Barta bounds for the even (0,0) level of charges 3 and −2 in a plane at R = 1

An electron in ℝ² has H = −½Δ − 3/r_A + 2/r_B in atomic units, with A and B fixed 1 apart. With ξ = r_A+r_B and η = r_B−r_A, the even (0,0) state is f(ξ)g(η), where f has no node and g has no node. We enclose its energy E without any integral.

Bounds are rounded outwards (lower ones down, upper ones up). Gaps come from the printed bounds.

For E = −2p², 2r_Ar_B(H−E) acts on fg as the sum of
X = −(ξ²−1)∂² − ξ∂ + p²(ξ²−1) − ξ and Y = −(1−η²)∂² + η∂ + p²(1−η²) − 5η.
X's lowest eigenvalue α and Y's lowest β grow with p and cancel at this level, so α + β ≥ 0 at some p proves E ≥ −2p². By Barta's inequality they lie within the ranges of Xf/f and Yg/g for positive trial functions.

From below, take p = 2.83, t = (ξ−1)/(ξ+1) in [0,1), and f = (ξ+1)^(−0.323) e^(−2.83ξ)h(t). Then Xf/f has the term (5.66×0.177 − 1)ξ ≥ 0.00182, and the rest is 1.9897 − 0.2658t − [t(1−t)²h″ + (0.5 − 13.966t + 2.146t²)h′]/h. Put h = exp(∫v dt) with v = 0.023. That makes the rest
1.9782 + 0.0549t − 0.0483t² − 0.0005t³,
whose turning and end values are 1.9782 at t = 0, 1.9937 at 0.56 and 1.9842 at 1. Adding the ξ term's 0.00182, α ≥ 1.980.
Put g = exp(∫v dη) with v = 3.177 − 0.211η + 0.058η². Then Yg/g = 8.0089 − 5η − 8.0089η² − (1−η²)(9.8823 − 1.2247η + 0.4131η² − 0.0245η³ + 0.0034η⁴) + η(3.177 − 0.211η + 0.058η²)
= −1.8734 − 0.5983η + 1.2494η² − 1.1422η³ + 0.4097η⁴ − 0.0245η⁵ + 0.0034η⁶,
whose turning and end values are 1.5540 at η = −1, −1.9783 at 0.54 and −1.9760 at 1. So β ≥ −1.979, α + β ≥ 0.001, and E ≥ −2(2.83)² ≥ −16.018. Here and below, coefficients are shown rounded, but each step and value uses the exact ones.

From above, take p = 2.8, and f = (ξ+1)^(−0.33) e^(−2.8ξ)h(t). Then Xf/f has the term (5.6×0.17 − 1)ξ ≤ −0.048, and the rest is 2.013 − 0.2739t − [t(1−t)²h″ + (0.5 − 13.86t + 2.16t²)h′]/h. Put h = exp(∫v dt) with v = 0.02. That makes the rest
2.003 + 0.0029t − 0.0424t² − 0.0004t³,
whose turning and end values are 2.0030 at t = 0, 2.0030 at 0.03 and 1.9631 at 1. Adding the ξ term's −0.048, α ≤ 1.956.
Put g = exp(∫v dη) with v = 4.04 − 1.97η + 0.96η². Then Yg/g = 7.84 − 5η − 7.84η² − (1−η²)(14.3516 − 13.9976η + 11.6377η² − 3.7824η³ + 0.9216η⁴) + η(4.04 − 1.97η + 0.96η²)
= −6.5116 + 13.0376η − 7.0961η² − 9.2552η³ + 10.7161η⁴ − 3.7824η⁵ + 0.9216η⁶,
whose turning and end values are −1.9700 at η = −1, −13.1657 at −0.59, −1.9695 at 0.78, −1.9874 at 0.93 and −1.9700 at 1. So β ≤ −1.969, α + β ≤ −0.013, and E ≤ −2(2.8)² ≤ −15.68.

At p = 2.83, α's floor 1.980 becomes 1.72 without the coefficient 0.023. At p = 2.83, β's floor −1.979 becomes −5.16 without the coefficient 3.177, −2.59 without the coefficient −0.211 and −2.04 without the coefficient 0.058.

Tuning p and the polynomials in the two exponents, of the listed degrees in t and η, gives these bounds on E. It starts from a fit to the finite-difference results below. The slack is how far the floors lie under α and β at the true p.
degrees | lower | upper | gap/(−E) | slack under α, β | time
0, 0 | −77.0 | none | – | 0.3, 3 | 3 ms
0, 1 | −17.8 | −1.9 | 99% | 0.3, 0.02 | 30 ms
1, 2 | −16.1 | −14.3 | 11% | 0.002, 0.002 | 50 ms
1, 3 | −16.00 | −15.79 | 1.3% | 0.002, 0.0005 | 50 ms
2, 4 | −15.984 | −15.951 | 0.21% | 2×10⁻⁵, 0.0001 | 80 ms
3, 6 | −15.9828 | −15.9788 | 0.025% | <10⁻⁶, 0.0001 | 90 ms
4, 8 | −15.98225 | −15.98179 | 0.0029% | <10⁻⁶, 4×10⁻⁵ | 0.2 s

Finite differences, uncertified, give E ≈ −15.9822 and α = −β ≈ 1.979. At degree 3, the best Yg/g touches its floor at 0.58 (weight 0.11) and 0.96 (weight 0.89), the weights being the Lagrange multipliers of the search for the highest floor. As a distribution these have ⟨η⟩ = 0.92 and ⟨η²⟩ = 0.86, against the true 0.91 and 0.85.